Building Bazley's bound for ¹Σ⁺ and ³Σ⁺ in FH⁸⁺ at R = 0.6 bohr

Two electrons move in the continuum around fixed nuclei: F and H are a distance R apart, where R = 0.6. In atomic units Ĥ = h₁ + h₂ + 1/r₁₂, with h = −∇²/2 − 9/r_F − 1/r_H. Energies omit the nuclear repulsion, 9/0.6 = 15. The point group is C∞v, of whose rotations about the z axis only multiples of 45° are used to sort the states. In each of the sectors ¹Σ⁺ (totally symmetric) and ³Σ⁺, the levels are E₀ ≤ E₁ ≤ …, with each multiplet counted once. Which configurations carry the lower bound on E₀?

Bounds are rounded outwards (lower ones down, upper ones up). Gaps and percentages come from the printed numbers.

The states of h below −4.5 are counted by the eigenvalues above 1 of its Birman–Schwinger kernel. Expanding that in 1300 Sturmians, with a bound on the rest, shows that eigenvalue number 15 is at most 0.855, so there are only 14: 6×σ + 3×π + δ. Gaussian orbitals |i⟩ approximate those, and 5×σ + 3×π + δ more, marked °, allow for correlation. Bounds on their residuals prove h ≥ Σ eᵢ|i⟩⟨i| − 4.5(1 − P), where P projects on all 27. These are the main ones used below, with their radius about the centre of charge, their mean inverse distance from each kind of centre (which shows where they sit) and their e:

orbital | √⟨r²⟩ | ⟨1/r_F⟩ | ⟨1/r_H⟩ | e
1σ | 0.201 | 9.00 | 1.67 | −42.173
2σ | 0.590 | 2.31 | 2.61 | −12.555
3σ | 0.699 | 2.29 | 1.04 | −11.158
4σ | 1.1 | 1.20 | 1.49 | −5.855
5σ | 1.3 | 1.06 | 1.10 | −5.539
6σ | 1.5 | 1.04 | 0.63 | −5.121
7σ° | 1.1 | 1.76 | 1.66 | −1.655
8σ° | 1.1 | 2.18 | 1.20 | −0.995
10σ° | 0.37 | 6.43 | 2.28 | 18.486
11σ° | 0.31 | 14.80 | 1.62 | 34.576

Without repulsion a configuration has its bare energy, the sum of its e. A state with an electron outside P is only known to lie above −42.173 − 4.5 = −46.673, a ceiling on every bound from these orbitals. Bazley's projection restores part of the repulsion: by Cauchy–Schwarz, 1/r₁₂ is at least the operator that is (Q r₁₂ Q)⁻¹ on a set Q of configurations and 0 elsewhere, so that replacement lowers every level. A bound is set either by an eigenvalue of the matrix inside Q or by something left outside. Q starts from the lowest configuration. Each later step adds the lowest one outside if that holds the bound down, and otherwise the one that gains most at that step. The first few give a certificate: with their bare energies D on a diagonal and a rounded matrix M ≥ Q r₁₂ Q, completing squares in D + M⁻¹ − x leaves as many negative ones as there are eigenvalues below x. That is done with the exact M⁻¹ and shown rounded, without terms under 0.0005, and rounding M and x can leave it a little below the table's row for the same configurations. The conclusions use each table's last row, and not these short certificates.

¹Σ⁺ has 11·12/2 (σ⊗σ) + 6·7/2 (π⊗π) + 2·3/2 (δ⊗δ) = 90 configurations. From above, 128 correlated Gaussians give −78.8716, which leaves 5.4744 to recover from bare (1σ)².

added to Q | its bare energy | bound set by | E₀ ≥ | recovered
(1σ)² | −42.173 − 42.173 = −84.346 | Q's matrix | −80.233 | 75.1%
1σ 11σ° | −42.173 + 34.576 = −7.597 | Q's matrix | −80.128 | 77.0%
1σ 3σ | −42.173 − 11.158 = −53.331 | Q's matrix | −80.012 | 79.2%
1σ 8σ° | −42.173 − 0.995 = −43.168 | Q's matrix | −79.915 | 80.9%
1σ 6σ | −42.173 − 5.121 = −47.294 | Q's matrix | −79.813 | 82.8%
1σ 2σ | −42.173 − 12.555 = −54.728 | Q's matrix | −79.753 | 83.9%
1σ 5σ | −42.173 − 5.539 = −47.712 | Q's matrix | −79.711 | 84.7%
all 90 |  | Q's matrix | −79.265 | 92.8%

For the first three, with x = −80.033:

rows of M | rows of M⁻¹, to four decimals | diagonal of D + M⁻¹ − x
0.244  −0.041  −0.058 | 4.3280  0.7335  0.4477 | 0.0150
−0.041  0.270  −0.046 | 0.7335  3.8742  0.3471 | 76.3102
−0.058  −0.046  0.636 | 0.4477  0.3471  1.6383 | 28.3403

The quadratic form is about 76.310(v₂ + 0.010v₁ + 0.005v₃)² + 28.339(v₃ + 0.016v₁)² + 0.0010v₁². Outside Q nothing is below 1σ 2σ at −54.728, so E₀ ≥ −80.033, against the table's −80.012.

³Σ⁺ has 11·10/2 (σ⊗σ) + 6·5/2 (π⊗π) + 2·1/2 (δ⊗δ) = 71 configurations. From above, 256 correlated Gaussians give −52.8399, which leaves 1.8881 to recover from bare 1σ 2σ.

added to Q | its bare energy | bound set by | E₀ ≥ | recovered
1σ 2σ | −42.173 − 12.555 = −54.728 | 1σ 3σ | −53.331 | 74.0%
1σ 3σ | −42.173 − 11.158 = −53.331 | Q's matrix | −53.093 | 86.6%
1σ 5σ | −42.173 − 5.539 = −47.712 | Q's matrix | −53.055 | 88.6%
1σ 7σ° | −42.173 − 1.655 = −43.828 | Q's matrix | −53.004 | 91.3%
1σ 4σ | −42.173 − 5.855 = −48.028 | Q's matrix | −52.975 | 92.8%
1σ 10σ° | −42.173 + 18.486 = −23.687 | Q's matrix | −52.954 | 94.0%
1σ 8σ° | −42.173 − 0.995 = −43.168 | Q's matrix | −52.943 | 94.5%
all 71 |  | Q's matrix | −52.860 | 98.9%

For the first three, with x = −53.058:

rows of M | rows of M⁻¹, to four decimals | diagonal of D + M⁻¹ − x
0.612  −0.042  −0.144 | 1.6843  0.0978  0.1855 | 0.0143
−0.042  0.653  0.037 | 0.0978  1.5396  −0.0333 | 1.2666
−0.144  0.037  1.288 | 0.1855  −0.0333  0.7981 | 6.1441

The quadratic form is about 6.144(v₃ + 0.030v₁ − 0.005v₂)² + 1.266(v₂ + 0.078v₁)² + 0.0010v₁². Outside Q nothing is below 1σ 4σ at −48.028, so E₀ ≥ −53.058, against the table's −53.055.

Taking out of the full Q every configuration with an orbital of one symmetry lowers the bounds by:

orbitals | ¹Σ⁺ | ³Σ⁺
σ | 5.081 (to bare (1σ)²) | 1.868 (to bare 1σ 2σ)
π | 0.180 | 0.023
δ | 0.002 | under 0.001

The full bounds took 5.9 s. In the vector that attains each (uncertified), the slack comes from the projected repulsion and from replacing h by e. Those two parts reach from the unrounded bound up to that vector's own true energy, and so need not add up to the gap to the Gaussians' upper bound. That gap is also given relative to the ionization energy (the ion's ground energy, from a separate trial function, less this level's upper bound: −42.169 + 78.871 = 36.702 for ¹Σ⁺, −42.169 + 52.839 = 10.670 for ³Σ⁺).

sector | leading weights | true − projected repulsion | ⟨h₁ + h₂⟩ − bare | gap
¹Σ⁺ | (1σ)² 0.997, 1σ 3σ 0.00075, 1σ 2σ 0.00043 | 5.3796 − 4.9848 = 0.3948 | 0.0141 | 0.3934 (1.1%)
³Σ⁺ | 1σ 2σ 0.983, 1σ 3σ 0.011, 1σ 5σ 0.0025 | 1.8178 − 1.8028 = 0.0150 | 0.0104 | 0.0201 (0.19%)